Barta and Temple with polynomials for a Coulomb-plus-linear potential in a ball

(a) A particle in the unit ball, with ψ = 0 on the boundary, has H = −∇² + V with V = 2/r + 20r (ħ²/2m = 1). E₀ is its lowest energy with angular momentum ℓ = 1. Enclose E₀.
(b) As in (a), with V = 3/r + 20r.
(c) As in (a), with V = 6/r + 20r.

Bounds are rounded outwards (lower ones down, upper ones up), the second level without V is rounded down, and energy variances are rounded up. Gaps and percentages come from the rounded numbers as printed.

(a) Writing ψ = rYf(r), with Y a spherical harmonic, makes f a radial function in 5 dimensions, with ∇²f = f″ + 4f′/r and weight r⁴.

If f > 0 inside, Barta's inequality gives E₀ ≥ inf U, where U = Hf/f.

For f = (1 − r)(1 − 2r/3) = 1 − 5r/3 + 2r²/3, Hf = 26/(3r) − 10 + 64r/3 − 100r²/3 + 40r³/3, and
  r(3 − 2r)(U − 101/3) = 26 − 105r + 382r²/3 − 40r³ = (r − 1/2)²(173/4 − 40r) + (529/12)(r − 27/46)² ≥ 0
so E₀ ≥ 101/3 > 33.666.

Without V the second level of this sector is j² > 59, with j the second zero of the Bessel function of order 3/2. As
  r(V − 25/2) = 2 − 25r/2 + 20r² = 20(r − 5/16)² + 3/64 ≥ 0
H's second level is E₁ ≥ 59 + 25/2 > 71 = ρ. If E₁ ≥ ρ, then (H − E₀)(H − ρ) ≥ 0, so a state of mean energy η < ρ and variance σ² gives Temple's bounds η − σ²/(ρ − η) ≤ E₀ ≤ η.

For f = 1 − r − r²/2 + r³/2, (H − 36)f = 6/r − 33 + 46r − r² − 28r³ + 10r⁴. Averaging over the normalized measure, ⟨rⁿ⟩ = 5/(n + 5). Then
  ‖f‖² = ⟨1 − 2r + 2r³ − 3r⁴/4 − r⁵/2 + r⁶/4⟩ = 1 − 5/3 + 5/4 − 5/12 − 1/4 + 5/44 = 1/33
  (f, (H − 36)f) = ⟨6/r − 39 + 76r − 55r²/2 − 133r³/2 + 123r⁴/2 + 7r⁵/2 − 19r⁶ + 5r⁷⟩ = 15/2 − 39 + 190/3 − 275/14 − 665/16 + 205/6 + 7/4 − 95/11 + 25/12 = −31/3696
  ‖(H − 36)f‖² = ⟨36/r² − 396/r + 1641 − 3048r + 1846r² + 1876r³ − 3235r⁴ + 976r⁵ + 764r⁶ − 560r⁷ + 100r⁸⟩ = 60 − 495 + 1641 − 2540 + 9230/7 + 2345/2 − 16175/9 + 488 + 3820/11 − 700/3 + 500/13 = 4507/18018
so η = 36 + (−31/3696)/(1/33) = 4001/112 and σ² = (4507/18018)/(1/33) − (31/112)² < 8.18. Thus E₀ ≥ 4001/112 − 8.18/(71 − 4001/112) > 35.491.

So 35.491 ≤ E₀ ≤ 35.724, a gap of 1.1% of the kinetic energy (20.3). Numerically (uncertified) E₀ ≈ 35.6314. On the same scale the lower bounds 33.666 and 35.491 miss it by 9.7% and 0.69%, and the upper by 0.46%.

(b) For f = (1 − r)(1 − 2r/3) = 1 − 5r/3 + 2r²/3, Hf = 29/(3r) − 35/3 + 22r − 100r²/3 + 40r³/3, and
  r(3 − 2r)(U − 71/2) = 29 − 225r/2 + 131r² − 40r³ = (r − 3/5)²(439/8 − 40r) + (225/8)(r − 43/75)² ≥ 0
so E₀ ≥ 71/2 = 35.5.

As
  r(V − 46/3) = 3 − 46r/3 + 20r² = 20(r − 23/60)² + 11/180 ≥ 0
H's second level is E₁ ≥ 59 + 46/3 > 74 = ρ.

For f = 1 − r/2 − 3r²/2 + r³, (H − 38)f = 5/r − 49/2 + 33r/2 + 50r² − 68r³ + 20r⁴. Averaging over the normalized measure, ⟨rⁿ⟩ = 5/(n + 5). Then
  ‖f‖² = ⟨1 − r − 11r²/4 + 7r³/2 + 5r⁴/4 − 3r⁵ + r⁶⟩ = 1 − 5/6 − 55/28 + 35/16 + 25/36 − 3/2 + 5/11 = 431/11088
  (f, (H − 38)f) = ⟨5/r − 27 + 85r/4 + 167r²/2 − 569r³/4 − 9r⁴/2 + 142r⁵ − 98r⁶ + 20r⁷⟩ = 25/4 − 27 + 425/24 + 835/14 − 2845/32 − 5/2 + 71 − 490/11 + 25/3 = −127/7392
  ‖(H − 38)f‖² = ⟨25/r² − 245/r + 3061/4 − 617r/2 − 11431r²/4 + 5182r³ − 724r⁴ − 6140r⁵ + 6624r⁶ − 2720r⁷ + 400r⁸⟩ = 125/3 − 1225/4 + 3061/4 − 3085/12 − 8165/4 + 12955/4 − 3620/9 − 3070 + 33120/11 − 3400/3 + 2000/13 = 1457/5148
so η = 38 + (−127/7392)/(431/11088) = 32375/862 and σ² = (1457/5148)/(431/11088) − (381/862)² < 7.09. Thus E₀ ≥ 32375/862 − 7.09/(74 − 32375/862) > 37.363.

So 37.363 ≤ E₀ ≤ 37.559, a gap of 0.97% of the kinetic energy (20.2). Numerically (uncertified) E₀ ≈ 37.5272. On the same scale the lower bounds 35.500 and 37.363 miss it by 10% and 0.81%, and the upper by 0.16%.

(c) For f = (1 − r)(1 − 2r/3) = 1 − 5r/3 + 2r²/3, Hf = 38/(3r) − 50/3 + 24r − 100r²/3 + 40r³/3, and
  r(3 − 2r)(U − 161/4) = 38 − 531r/4 + 281r²/2 − 40r³ = (r − 2/3)²(7963/96 − 40r) + (135/32)(r − 14/27)² ≥ 0
so E₀ ≥ 161/4 = 40.25.

As
  r(V − 175/8) = 6 − 175r/8 + 20r² = 20(r − 35/64)² + 19/1024 ≥ 0
H's second level is E₁ ≥ 59 + 175/8 > 80 = ρ.

For f = 1 − 5r/4 + r²/4, (H − 44)f = 11/r − 54 + 153r/2 − 36r² + 5r³. Averaging over the normalized measure, ⟨rⁿ⟩ = 5/(n + 5). Then
  ‖f‖² = ⟨1 − 5r/2 + 33r²/16 − 5r³/8 + r⁴/16⟩ = 1 − 25/12 + 165/112 − 25/64 + 5/144 = 137/4032
  (f, (H − 44)f) = ⟨11/r − 271/4 + 587r/4 − 1161r²/8 + 553r³/8 − 61r⁴/4 + 5r⁵/4⟩ = 55/4 − 271/4 + 2935/24 − 5805/56 + 2765/64 − 305/36 + 5/8 = −53/4032
  ‖(H − 44)f‖² = ⟨121/r² − 1188/r + 4599 − 9054r + 39401r²/4 − 6048r³ + 2061r⁴ − 360r⁵ + 25r⁶⟩ = 605/3 − 1485 + 4599 − 7545 + 197005/28 − 3780 + 1145 − 180 + 125/11 = 2701/924
so η = 44 + (−53/4032)/(137/4032) = 5975/137 and σ² = (2701/924)/(137/4032) − (53/137)² < 85.9. Thus E₀ ≥ 5975/137 − 85.9/(80 − 5975/137) > 41.25.

So 41.25 ≤ E₀ ≤ 43.62, a gap of 12% of the kinetic energy (20.2). Numerically (uncertified) E₀ ≈ 43.095. On the same scale the lower bounds 40.25 and 41.25 miss it by 14% and 9.1%, and the upper by 2.6%.